Dicke model of 50 + 10 qubits with a direct dipole coupling

Qubits with Pauli matrices X, Y, Z form groups of N = 50 and 10, and Σₛ sums over group s. They couple to an untruncated mode through q = a + a† and yₛ = ΣₛXᵢ/√Nₛ. In units of a's quantum,
H = a†a + 0.5Σ₁Zᵢ + 0.75Σ₂Zᵢ + 0.6qy₁ + 0.25qy₂ − 0.25y₁y₂.
Enclose the ground energy E over all spin sectors, and ⟨q²⟩.

Bounds are rounded outwards (lower ones down, upper ones up), and product states' energies are rounded up. Gaps come from the printed numbers.

With |A|² = A†A, a†a = |a − a†|²/4 + q²/4 − 1/2, so the commuting coordinates x = (q, y₁, y₂) have the potential xᵀKx/4, with K = [1, 1.2, 0.5; 1.2, 0, −0.5; 0.5, −0.5, 0]. The qubits' splittings are Δ = 1, 1.5. If each group were an oscillator (Holstein–Primakoff), the squared frequencies would be the eigenvalues of diag(1, 1, 1.5)(K + diag(0, 1, 1.5)), so z³ − 4.25z² + 3.31z + 2.64 = 0 and z ≈ −0.475, 2.20, 2.53. A negative root means that ⟨X⟩ = 0 is unstable at large N, so there is no estimate. A product state with ⟨X⟩ = 0.854, 0.839, and each mode in its best Gaussian state, gives E ≤ −39.4673. Ritz's method on 5456 permutation-symmetric states about it gives E ≤ −39.5120, a gain of C ≈ 0.0447.

From below, subtract |A|²/4 for one operator A on each mode and each qubit, as if the ground state were a Gaussian in x.
For a: A = (a − a†) + 0.887q + 1.088y₁ + 0.379y₂. Its commutator leaves (0.887 − 1)/2 = −0.0565.
For a qubit of group 1: A = −icY + 1.387(X − y₁/√50) + (0.42q + 0.747y₁ − 0.326y₂)/√50. Its own X has the weight 1.387 + (0.747 − 1.387)/50 = 1.3742, so c = 1/1.3742 ≈ 0.727696 makes the commutator supply 0.5Z. In the sum over the group, Σ(X − y/√N)² = N − y² and its cross terms cancel, so the group costs 50(c² + 1.387²)/4 ≤ 30.6664.
For a qubit of group 2: A = −icY + 1.66(X − y₂/√10) + (0.189q − 0.423y₁ + 1.581y₂)/√10. Its own X has the weight 1.66 + (1.581 − 1.66)/10 = 1.6521, so c = 1.5/1.6521 ≈ 0.90794, and the cost is 10(c² + 1.66²)/4 ≤ 8.9499.
Let W's rows be the linear forms in x that end each A. What is left of K is
K + diag(0, 1.387², 1.66²) − WᵀW = [0.00111, 0.001151, 0.001938; 0.001151, 0.003087, −0.000067; 0.001938, −0.000067, 0.006122].
That is positive semidefinite, with the nonzero pivots 0.0011, 0.0019, 4.6e-4, so E ≥ −0.0565 − 30.6664 − 8.9499 = −39.6728.

With more digits, and with parts of W left out:
restriction | lower bound | gap/C | time
no x in the mode's A (adiabatic) | −39.972 | 10 | 10 ms
W diagonal | −40.689 | 26 | 20 ms
no q in the qubits' A | −39.731 | 4.9 | 20 ms
no y in the mode's A | −39.968 | 10 | 10 ms
no restriction | −39.6651 | 3.4 | 10 ms

Re-optimized squares give H + 0.01q² ≥ −38.9628 and H − 0.01q² ≥ −40.445. Subtracting E ≤ −39.512 and dividing shows 54.92 ≤ ⟨q²⟩ ≤ 93.3 in the ground state, where a's vacuum has 1.

With one thing changed, and C taken afresh in each row:
change | product state's ⟨X⟩ | its energy | oscillator estimate | E | gap/C
mode–qubit couplings × 0.25 | 0, 0 | −32.500000 | −32.544784 | [−32.544593, −32.544501] | 0.0021
× 0.5 | 0, 0 | −32.50000 | −32.61647 | [−32.61522, −32.61443] | 0.0069
× 0.75 | 0.565, 0.606 | −33.160 | unstable | [−33.421, −33.278] | 1.2
× 1.5 | 0.969, 0.95 | −66.855 | unstable | [−66.971, −66.868] | 7.9
× 2 | 0.99, 0.98 | −109.4441 | unstable | [−109.5170, −109.4490] | 14
each N × 4 | 0.854, 0.839 | −157.869 | unstable | [−158.067, −157.913] | 3.5
each N × 20 | 0.854, 0.839 | −789.346 | unstable | [−789.544, −789.390] | 3.5